Certified bond orders and charges of a six-site cluster with 14 bonds in the extended Hubbard model

The six sites have one orbital each, and the 14 bonds are 1–2–3–4–5–6, 1–3, 1–5, 1–6, 2–4, 2–5, 2–6, 3–5, 3–6 and 4–6. The Hamiltonian is H = −t Σ hᵢⱼ + U Σ nᵢ↑nᵢ↓ + V Σ (nᵢ − 1)(nⱼ − 1), where hᵢⱼ = Σσ (c†ᵢσ cⱼσ + h.c.) hops along a bond. Here t = 1, U = 8 and V = 3 on the bonds, so energies are in units of t.

Consider the lowest state of this finite lattice model with four electrons and total spin S = Sᶻ = 0, or the equal mixture if there are several. We bound its expectation values of nine local operators X, such as h₁₂, n₂, n₁↑n₁↓ and S₂·S₃. A bond's order is ⟨hᵢⱼ⟩/2.

Bounds are rounded outwards (lower ones down, upper ones up, after a tiny safety margin that can shift even round values). Ratios and percentages come from the printed numbers.

The one-electron levels are −4.702, 0, 1 (three times) and 1.702, so four free electrons close a shell below a gap of 1.000. A numerical eigenvector of spin 0 over 225 determinants shows that the lowest singlet has ⟨H⟩ ≤ −4.3519, against −3.9224 for the best determinant found, a correlation energy of 0.4295. So that singlet's ⟨X⟩ lies between the least and greatest values over all moments that obey its ceiling on ⟨H⟩, make ⟨A†B⟩ a positive semidefinite matrix, and have ⟨A†Z⟩ = 0 for Z = Σnᵢ − 4 and the total Sᶻ and S⁺. They are also invariant under spin rotations and the 48 permutations of the sites that preserve H. A and B run over 1, cᵢσ, nᵢ, nᵢ↑nᵢ↓, cᵢ↑cᵢ↓ and the spins Sᵢ and the families below, together with adjoints, spin-rotated images and i ↔ j.

level | added | moments | ⟨H⟩ ≥ | room under the ceiling | room/correlation energy | seconds for all X
1 | nᵢ↓cᵢ↑ on the 6 sites | 30 | −5.8630 | 1.5111 | 352% | 0.8
2 | c†c and cc on all 15 pairs (the D, Q and G conditions); Sᶻᵢcⱼ↑ + S⁻ᵢcⱼ↓ on the 14 bonds | 72 | −4.3884 | 0.0365 | 8.5% | 2.0
3 | nᵢcⱼ↑ on the 14 bonds; c†ⱼ↓cᵢ↑cᵢ↓ on the 14 bonds; Sᶻᵢcₖ↑ + S⁻ᵢcₖ↓ on the one pair i, k two bonds apart | 127 | −4.3562 | 0.0043 | 1.0% | 4.8
4 | stationarity conditions, ⟨[H, A†B]⟩ = 0, true of any eigenstate, for A and B of the form cᵢ↑ or nᵢ↓cᵢ↑ | 128 | −4.3559 | 0.0040 | 0.93% | 4.8

Each end of each interval on ⟨X⟩ has its own verified certificate.

X | free electrons | level 1 | level 2 | level 3 | level 4 | symmetry-averaged trial state
h₁₂ | 0.625 | [0.22, 0.71] | [0.476, 0.565] | [0.5037, 0.5346] | [0.5160, 0.5206] | 0.5196
h₂₃ | 0.734 | [0.11, 0.89] | [0.353, 0.468] | [0.3815, 0.4121] | [0.3940, 0.4007] | 0.3968
h₁₂ − h₂₃ | −0.109 | [−0.59, 0.57] | [0.027, 0.198] | [0.0954, 0.1492] | [0.1166, 0.1239] | 0.1228
n₁ | 1.266 | [0.02, 1.16] | [0.15, 0.41] | [0.1697, 0.1984] | [0.1815, 0.1901] | 0.1824
n₂ | 0.367 | [0.42, 0.99] | [0.797, 0.921] | [0.9008, 0.9152] | [0.9049, 0.9093] | 0.9088
n₁↑n₁↓ | 0.401 | [−0.01, 0.32] | [0.000, 0.015] | [0.0024, 0.0053] | [0.0036, 0.0048] | 0.0037
n₂↑n₂↓ | 0.034 | [0.001, 0.118] | [0.035, 0.068] | [0.0518, 0.0609] | [0.0549, 0.0573] | 0.0566
S₁·S₂ | −0.037 | [−0.36, 0.01] | [−0.075, −0.024] | [−0.0306, −0.0262] | [−0.0295, −0.0276] | −0.0280
S₂·S₃ | −0.051 | [−0.24, 0.13] | [−0.187, −0.129] | [−0.1835, −0.1766] | [−0.1812, −0.1787] | −0.1803

Level 1 proves that the interaction lowers ⟨n₁↑n₁↓⟩. Level 2 proves that ⟨h₁₂⟩ > ⟨h₂₃⟩ and that the interaction lowers ⟨S₂·S₃⟩. Subtracting level 4's intervals of h₁₂ and h₂₃ would give [0.1153, 0.1266], 1.55 times as wide as bounding the difference itself.

A worse trial state raises the ceiling. At level 3 the interval for h₂₃ then grows like this:

ceiling raised by | room | interval | width/√room
0 | 0.0043 | [0.3815, 0.4121] | 0.47
0.004 | 0.0083 | [0.3753, 0.4181] | 0.47
0.01 | 0.0143 | [0.3684, 0.4247] | 0.47
0.06 | 0.0643 | [0.3352, 0.4574] | 0.48

From the first row to the third, the width goes as the room to the power 0.51, near the ½ expected if the least energy at fixed ⟨X⟩ is quadratic in ⟨X⟩.